Pairing of 4 active electrons in levels of a ring: quasi-spin bounds

Above one frozen level, the model keeps five levels (m=±1, m=±2, m=±3, m=±4, m=±5) at ε = 0, 3, 8, 15, 24 (in model units), with room for Ω = 2, 2, 2, 2, 2 time-reversed pairs. All 4 electrons are paired (seniority 0). With p_j pairs in level j, and S₊ = Σ S_j₊ creating a pair in any state,
H = 6 p₂ + 16 p₃ + 30 p₄ + 48 p₅ − G S₊S₋, G = 6.
Bound the lowest energy E in this sector.

Bounds are rounded outwards (lower ones down, upper ones up), and the terms that go into them to the safe side. Gaps come from the printed numbers, unless stated otherwise.

The levels are quasi-spins 1, 1, 1, 1, 1, with S_j₊S_j₋ = p_j(Ω_j − p_j + 1). The Fermi sea p = (2, 0, 0, 0, 0) gives E ≤ 0 − 6·(2·1) = −12. The total quasi-spin is ≤ 5, so its Casimir gives S₊S₋ ≤ 2·9 = 18 and E ≥ 0 − 6·18 = −108. The state φ that attains 18 fills each level to 1/5, and has energy (1/5)·200 − 108 ≤ −68.0.

Cauchy–Schwarz. With weights w = 0.27, 0.239, 0.199, 0.162, 0.13 of sum 1, S₊S₋ ≤ Σ S_j₊S_j₋/w_j, so H ≥ Σ f_j(p_j) with convex f_j:
f₁ = −(6/0.27) p(3 − p), increments −44.4, 0
f₂ = 6 p − (6/0.239) p(3 − p), increments −44.2, 6.0
f₃ = 16 p − (6/0.199) p(3 − p), increments −44.3, 16.0
f₄ = 30 p − (6/0.162) p(3 − p), increments −44.1, 30.0
f₅ = 48 p − (6/0.13) p(3 − p), increments −44.3, 48.0
The 2 smallest increments end at −44.3 (next: −44.3) and give p = (1, 0, 0, 0, 1), so E ≥ −44.45 + 0 + 0 + 0 − 44.31 ≥ −88.8.

Schur complement. The state φ draws 2 of 10 places without replacement, so its energy variance is (2·8/9)·[6992/10 − (200/10)²] ≤ 531.92. Orthogonal to φ the quasi-spin is ≤ 4, so S₊S₋ ≤ 1·8 and H ≥ 0 − 6·8 = −48. The lower root of (−68 − E)(−48 − E) = 531.92 gives E ≥ −83.2.

Two-level pieces. Write H as a sum of four pieces, each with one step of the spectrum and a share of G, so that E is at least the sum of their minima. With q pairs above level k, a piece is tridiagonal in q, for two quasi-spins that Perron–Frobenius makes maximal.
k | piece | quasi-spins | q | lowest ≥
1 | 6 q − 1.02 S₊S₋ | 1, 4 | 0 to 2 | −10.04
2 | 10 q − 1.74 S₊S₋ | 2, 3 | 0 to 2 | −21.88
3 | 14 q − 1.92 S₊S₋ | 3, 2 | 0 to 2 | −27.05
4 | 18 q − 1.32 S₊S₋ | 4, 1 | 0 to 2 | −20.46
Piece 1 has diagonal (−2.04, −4.2, −2.28) and off-diagonal −1.02·(4, √28). Shifted by 10.04, its pivots are 8.00, 3.76, 0.011 > 0.
Piece 2 has diagonal (−10.44, −7.4, 2.6) and off-diagonal −1.74·(6, √40). Shifted by 21.88, its pivots are 11.4, 4.95, 0.027 > 0.
Piece 3 has diagonal (−19.2, −5.2, 16.48) and off-diagonal −1.92·(√40, 6). Shifted by 27.05, its pivots are 7.85, 3.07, 0.24 > 0.
Summing all four, E ≥ −79.43.

Barta. No off-diagonal element of H is positive, so E is at least the least local energy Hψ/ψ of any ψ > 0. With the amplitude Π x_j^p_j on each placement of the 2 pairs, Hψ/ψ = Σ 2ε_j p_j − G[2 + (Σ p_j/x_j)(Σ (Ω_j − p_j) x_j)]. For x = 1, 0.8807, 0.7347, 0.5962, 0.4799, the five lowest of the 15 fillings p and the highest are
(0, 0, 0, 0, 2): 96 − 6·(2 + 4.1676·6.4232) ≥ −76.62
(0, 0, 0, 2, 0): 60 − 6·(2 + 3.3546·6.1906) ≥ −76.61
(0, 2, 0, 0, 0): 12 − 6·(2 + 2.271·5.6216) ≥ −76.60
(2, 0, 0, 0, 0): 0 − 6·(2 + 2·5.383) ≥ −76.60
(0, 0, 2, 0, 0): 32 − 6·(2 + 2.7222·5.9136) ≥ −76.59
(1, 0, 0, 0, 1): 48 − 6·(2 + 3.0838·5.9031) ≥ −73.23
So E ≥ −76.62.

The projected BCS state (S₁₊ + 0.89 S₂₊ + 0.74 S₃₊ + 0.59 S₄₊ + 0.47 S₅₊)²|0⟩/2! has a squared norm of about 14.8, the t² coefficient of (1 + t)² (1 + 0.7921 t)² (1 + 0.5476 t)² (1 + 0.3481 t)² (1 + 0.2209 t)². It has ⟨p⟩ ≈ 0.650, 0.537, 0.389, 0.257, 0.167 and, from unrounded values, Σ 2ε_j⟨p_j⟩ ≤ 25.1639 and ⟨S₊S₋⟩ ≥ 16.83879, so E ≤ 25.1639 − 6·16.83879 ≤ −75.868. Barta's least and greatest local energies Hψ/ψ for a converged ψ > 0 (15 components, 10 ms) give −75.874 ≤ E ≤ −75.873, with ⟨p⟩ ≈ 0.650, 0.534, 0.388, 0.260, 0.168. That upper bound is a gain of 63.873 on the sea, of which this projected state misses 0.0078%.

The column G = 6 gives the gap from each lower bound above to −75.873, as a share of that gain. The other two use their own gains, and retuned, unrounded bounds.
method | G = 1.5 | G = 6 | G = 24 | time
Casimir | 338% | 50% | 11% | <1 ms
Cauchy–Schwarz | 52% | 20% | 14% | 20 ms
Schur | 315% | 11% | 0.13% | <1 ms
two-level pieces | 65% | 5.6% | 0.32% | 50 ms
Barta | 18% | 1.2% | 0.072% | 20 ms